An image state outside a dielectric in a pressing field

The image charge is 0.5, and its plane lies β = 3 behind the wall, so v = 0.125/(z + 3). In atomic units H = −½ d²/dz² + V on the continuum z > 0, with a hard wall at 0 and V = −v + 0.002z. Enclose E, the second level.

Bounds are rounded outwards (lower ones down, upper ones up), and coefficients so as to lower each tangent and raise the parabola; even an exact value may get a small safety margin. Gaps and percentages come from the printed numbers.

Near 0, v ≈ 1/24 − (1/72)z, and far out v ≈ 0.125/z − 0.375/z². Since V ≥ −0.125/z, the Coulomb level with one node, n = 2, gives E ≥ −0.125²/(2·2²) = −1/512. V is convex in 1/z, so it lies above its tangent at z = 12, 0.04633 − 0.3681/z. Hence E ≥ 0.04633 − 0.3681²/(2·2²) ≥ 0.02939. V is concave in z², so it lies below the parabola 0.0081 + 0.00006802z² that touches at z = 17. Its frequency is ω = √0.00013604, so E ≤ 0.0081 + 3.5ω ≤ 0.04893.

Some values, each from the unrounded v:
z | z·v | V | tangent | parabola
0.5 | 0.0179 | −0.0347 | −0.690 | 0.00812
2 | 0.0500 | −0.0210 | −0.138 | 0.00837
4 | 0.0714 | −0.00986 | −0.0457 | 0.00919
8 | 0.0909 | 0.00464 | 3.18e-4 | 0.0125
10 | 0.0962 | 0.0104 | 0.00952 | 0.0149
20 | 0.109 | 0.0346 | 0.0279 | 0.0353
40 | 0.116 | 0.0771 | 0.0371 | 0.117
80 | 0.120 | 0.158 | 0.0417 | 0.443

Temple's E ≥ ⟨H⟩ − variance/(ρ − ⟨H⟩) needs a floor ρ under all but two levels. The tangent at z = 16, with n = 3, gives 0.06296 − 0.6007²/(2·3²) ≥ 0.04291, which is below E. Counting nodes in a staircase below V gives ρ = 0.0623.

Lehmann's and Ritz's bounds from z (1 + αz)exp(−αz), with a geometric sequence of α chosen afresh in each row. The moments (uncertified) are Ritz's, and the variance is that of the mixture with the highest Temple bound. Gaps are relative to the last ⟨v⟩.
functions | first α | ratio | ⟨z⟩ | ⟨v⟩ | variance | lower | upper | gap/⟨v⟩ | seconds, given the α
2 | 0.17 | 1.3 | 19.6 | 0.00734 | 8.9e-5 | 0.0405 | 0.0461 | 0.68 | 0.01
3 | 0.24 | 1.2 | 16.3 | 0.00833 | 2.7e-5 | 0.0424 | 0.0438 | 0.17 | 0.01
4 | 0.2 | 1.2 | 16.0 | 0.00844 | 3.3e-5 | 0.04282 | 0.04376 | 0.11 | 0.02
6 | 0.2 | 1.2 | 16.3 | 0.00820 | 2.8e-6 | 0.043431 | 0.043469 | 0.0046 | 0.02
9 | 0.2 | 1.2 | 16.2 | 0.00821 | 1.6e-7 | 0.0434444 | 0.0434507 | 7.7e-4 | 0.03
13 | 0.1 | 1.2 | 16.2 | 0.00820 | 1.1e-9 | 0.043449838 | 0.043449890 | 6.3e-6 | 0.04
18 | 0.09 | 1.2 | 16.2 | 0.00820 | 5.6e-11 | 0.0434498795 | 0.0434498825 | 3.7e-7 | 0.07

So 0.0434498795 ≤ E ≤ 0.0434498825. Half of the variance comes from z < 26 with two functions, and from z < 25 with 18. Relative to ⟨v⟩, the earlier lower bounds fall short of the best upper one by 554% (Coulomb) and 171% (tangent).

Some low levels:
level | tangent | parabola | lower | upper
1 | 0.01163 | 0.02147 | 0.0178715 | 0.0178718
2 | 0.02939 | 0.04893 | 0.0434498 | 0.0434499
3 | 0.04291 | 0.06967 | 0.0630111 | 0.0630145
4 | 0.0544 | 0.08748 | 0.079817 | 0.079868